Enclosing the natural occupation numbers of phenylboronic acid

Phenylboronic acid, C₆H₇BO₂, has the SMILES OB(O)c1ccccc1, whose order numbers its heavy atoms. It is held planar, with these (y, z) in Å and their images under y → −y: O1 (1.21, −2.57), B2 (0, −1.92), C4 (0, −0.36), C5 (1.21, 0.36), C6 (1.21, 1.76), C7 (0, 2.46), H on O1 (1.15, −3.54). The other hydrogens lie on the outer bisectors, with C–H = 1.09 Å. Ĥ is the Coulomb Hamiltonian of 8 of its 10 valence π electrons (56 electrons in all are frozen) in 8 orbitals: π₂² π₃² π₄² π₅² of Hartree–Fock (RHF) in 6-31G, and the 4 virtual π combinations closest to the STO-3G space. Its rounded integrals define a finite-basis problem, not the continuum one. Energies are in mEh, with totals counted from E(RHF) = −405.664 Eh. The Fock levels are π₂ −510 (50% each on O1 and O3), π₃ −486, π₄ −327 (34% on C4), π₅ −322 (26% each on C6 and C8), π₆ 192 (26% on B2), π₇ 246 (26% each on C5 and C9), π₈ 342 (44% on B2) and π₉ 488 (24% on C4). Percentages are uncertified weights of orbitals on atoms and, below, of vectors in excitations i → a of the RHF determinant (only the largest are listed).

ψ is the lowest of 900 ¹A₁ states (in C₂v), and n₁ ≥ … ≥ n₈ are the eigenvalues of its spin-summed one-electron density matrix. Given sharp floors L under its energy and β under the next level, bound them from the energies E and occupations of trial states φ: configuration interaction truncated by excitation rank. Bounds are rounded outwards. Widths are taken from the printed bounds; other table entries, intermediate steps and diagnostics use unrounded values.

As an exception, sums of occupations come from their rounded bounds. The margin (±) from Weyl's inequality is rounded up.

The second ¹A₁ level (70% π₄ → π₆), rounded down, is β = 274. A verified Cholesky factorization of Ĥ − β plus a rank-one term proves that only ψ lies below it (this step needs the whole matrix, and is not timed below). A converged Temple bound gives L ≈ −71.222. By Eckart, the angle between φ and ψ has sin²θ ≤ (E − L)/(β − L). Half of any orbital's occupation is a probability, sin²α, and no measurement separates two states by more than their angle, so α moves by at most θ. By min–max this holds for each n_k.

CISD lies 4.6050 above L, so θ ≤ arcsin √(4.6050/345.222) ≈ 0.1158. Its n₅ = 0.0685 has α = 0.1861, so ψ's lies between 2 sin²(0.1861 − θ) and 2 sin²(0.1861 + θ), in [0.009, 0.177]. Its n₄ = 1.9313 has α = 1.3844, so ψ's lies between 2 sin²(1.3844 − θ) and 2 sin²(1.3844 + θ), in [1.822, 1.991]. Weyl's inequality with the trace distance gives only n₅ = 0.0685 ± 0.231, which does not even prove it positive. The last column divides by the uncertified true n₅ = 0.0829.
φ | dimension | ms to find φ | E − L | θ ≤ | true θ (uncertified) | n₄ of φ | of ψ | n₅ of φ | of ψ | width/n₅
RHF | 1 | <0.1 | 71.2 | 0.472 | 0.32 | 2 | [1.587, 2] | 0 | [0, 0.413] | 5.0
CISD | 81 | 0.4 | 4.60 | 0.116 | 0.063 | 1.9313 | [1.822, 1.991] | 0.0685 | [0.009, 0.177] | 2.0
CISDT | 289 | 3 | 3.60 | 0.103 | 0.053 | 1.9281 | [1.833, 1.985] | 0.0717 | [0.015, 0.167] | 1.8
CISDTQ | 611 | 22 | 0.0527 | 0.0124 | 0.0047 | 1.9172 | [1.907, 1.927] | 0.0827 | [0.073, 0.093] | 0.24
CISDTQ5 | 819 | 47 | 0.0435 | 0.0113 | 0.0042 | 1.9171 | [1.907, 1.926] | 0.0827 | [0.074, 0.092] | 0.22
CISDTQ56 | 891 | 56 | 0.000113 | 0.000573 | 0.00018 | 1.9169 | [1.91646, 1.91739] | 0.0829 | [0.08247, 0.08340] | 0.011

With CISDTQ56's θ ≤ 0.000573:
occupation | φ's natural orbital | in φ | α | in ψ
n₁ | 100% π₂ | 1.99630 | 1.52777 | [1.99620, 1.99640]
n₂ | 100% π₃ | 1.96421 | 1.43662 | [1.96390, 1.96452]
n₃ | 100% π₄ | 1.91950 | 1.36880 | [1.91904, 1.91995]
n₄ | 100% π₅ | 1.91692 | 1.36555 | [1.91646, 1.91739]
n₅ | 100% π₇ | 0.08293 | 0.20507 | [0.08247, 0.08340]
n₆ | 77% π₆ | 0.08244 | 0.20445 | [0.08198, 0.08290]
n₇ | 80% π₉ | 0.03361 | 0.12999 | [0.03331, 0.03391]
n₈ | 61% π₈ | 0.00409 | 0.04521 | [0.00398, 0.00419]

The weak occupations, from n₅ on, add up to [0.2017, 0.2044], while 8 less the others gives [0.2017, 0.2044]. Between 0.02 and 1.98, a common rule for choosing active orbitals, lie n₂ to n₇, and provably no others. Lowering L by 0.1 would widen n₅ to [0.069, 0.098], by 1 to [0.045, 0.132] and by 10 to [0.002, 0.267].